The spin of six strongly repelling electrons on a seven-site cluster with 14 bonds

The seven sites have one orbital each, and the 14 bonds are 1–2–…–7, 1–3, 1–6, 1–7, 2–7, 3–7, 4–6, 4–7 and 5–7. The Hamiltonian is H = −t Σ hᵢⱼ + U Σ nᵢ↑nᵢ↓, where hᵢⱼ = Σσ (c†ᵢσ cⱼσ + h.c.) hops along a bond. Here t = −1, so energies are in units of |t|.

This finite Hubbard model holds six electrons, and E(S) is its lowest energy with total spin S. Which spin does the ground state have at large U, and from which U on can that be proved?

Each U that suffices for the proof is rounded up, as are bounds marked ≤, and any U up to which a trial state wins is rounded down. Ratios and percentages come from the printed numbers.

The one-electron levels are −2, −1.52543, −1.41421, −0.63090, 0, 1.41421 and 4.15633. The fully polarized state fills the lowest six, for an energy of −4.1563 at any U. There is one hole, and the product of the matrix elements −t is positive around every loop, so Nagaoka's theorem puts that state among the lowest at U = ∞. Let T be the hopping, P project on states with no doubly occupied site, and Q = 1 − P. At U = ∞ only PTP is left.

S | multiplets in P | in Q | lowest of T | lowest of PTP
0 | 35 | 455 | −9.8793 | −3.6466
1 | 63 | 525 | −9.0960 | −3.8023
2 | 35 | 105 | −7.5705 | −3.9980
3 | 7 | 0 | −4.1563 | −4.1563

The septet wins at U = ∞, and since that state feels no repulsion, its energy E* ≈ −4.1563 is an upper bound at every U. For another spin, let γ be the height of PTP above E*, and κ the depth of T below E*, so that Q(H − E*)Q ≥ U − κ. With B = QTP, the Schur complement shows that this spin lies above E* once U > κ + ‖B(PTP − E*)⁻¹B†‖, and more crudely once U > κ + ‖B‖²/γ. For S = 2 the crude value is about 3.4142 + 18.13/0.1583. Keeping all of QHQ gives the exact U at which the spin passes E*. Each value is rounded up and verified (0.3 s in all), and covers every larger U.

S | κ | γ | ‖B‖² | U that suffices: crude | with the resolvent | with all of QHQ
0 | 5.7230 | 0.5097 | 26.83 | 58.4 | 30 | 23.3
1 | 4.9397 | 0.3540 | 24.97 | 75.5 | 31 | 25
2 | 3.4142 | 0.1583 | 18.13 | 118 | 32.4 | 27.9

So the ground state is a septet for every U ≥ 27.9. The crude test asks for 4.2 times that, and the resolvent for 1.16 times. Trial states show where full polarization fails. Moving the top electron to the lowest orbital with its spin reversed gains 3.4142, and costs U times the double occupancy Σ⟨nᵢ↑⟩⟨nᵢ↓⟩ = 4×0.735×0.250 ≈ 0.735. A Gutzwiller factor g on the doubly occupied amplitudes trades one for the other.

g | ⟨T⟩ − E* ≤ | double occupancy ≤ | beats E* for U <
1 | −3.4142 | 0.73461 | 4.64
0.7 | −3.2385 | 0.57561 | 5.62
0.5 | −2.7344 | 0.40898 | 6.68
0.3 | −1.6096 | 0.19944 | 8.07
0.2 | −0.7634 | 0.09969 | 7.65
0.1 | 0.2117 | 0.02694 | never

The best state with one reversed spin beats E* up to U = 27.8. The threshold for full polarization therefore lies between 27.8 and 27.9. The table's best Gutzwiller state gets to 29% of the latter. Uncertified values of E(S) − E*, for the spins that depend on U, are:

U | S = 0 | S = 1 | S = 2
1 | −4.509 | −3.862 | −2.721
2 | −3.555 | −3.067 | −2.125
5 | −1.842 | −1.538 | −0.977
10 | −0.726 | −0.533 | −0.297
20 | −0.088 | −0.089 | −0.063
50 | 0.277 | 0.178 | 0.071
100 | 0.394 | 0.266 | 0.115

Other electron numbers N < 7 go the same way.

N | E* | other S | κ | γ | ‖B‖² | U with the resolvent | with all of QHQ
2 | −3.5254 (S = 1) | 0 | 0.4746 | 0.0713 | 17.40 | 7.54 | 3.54
3 | −4.9396 (S = 3/2) | 1/2 | 0.5858 | 0.3825 | 19.25 | 9 | 4.71
4 | −5.5705 (S = 2) | 0 | 1.4804 | 0.6583 | 25.55 | 10.8 | 5.67
4 | the same | 1 | 1.3691 | 0.3170 | 19.93 | 16 | 11.8
5 | −5.5949 (S = 3/2) | 1/2 | 2.8702 | 0.1046 | 25.46 | 58.8 | 53.7
5 | the same | 5/2 | −0.0244 | 0.0244 | 0.00 | 0 | 0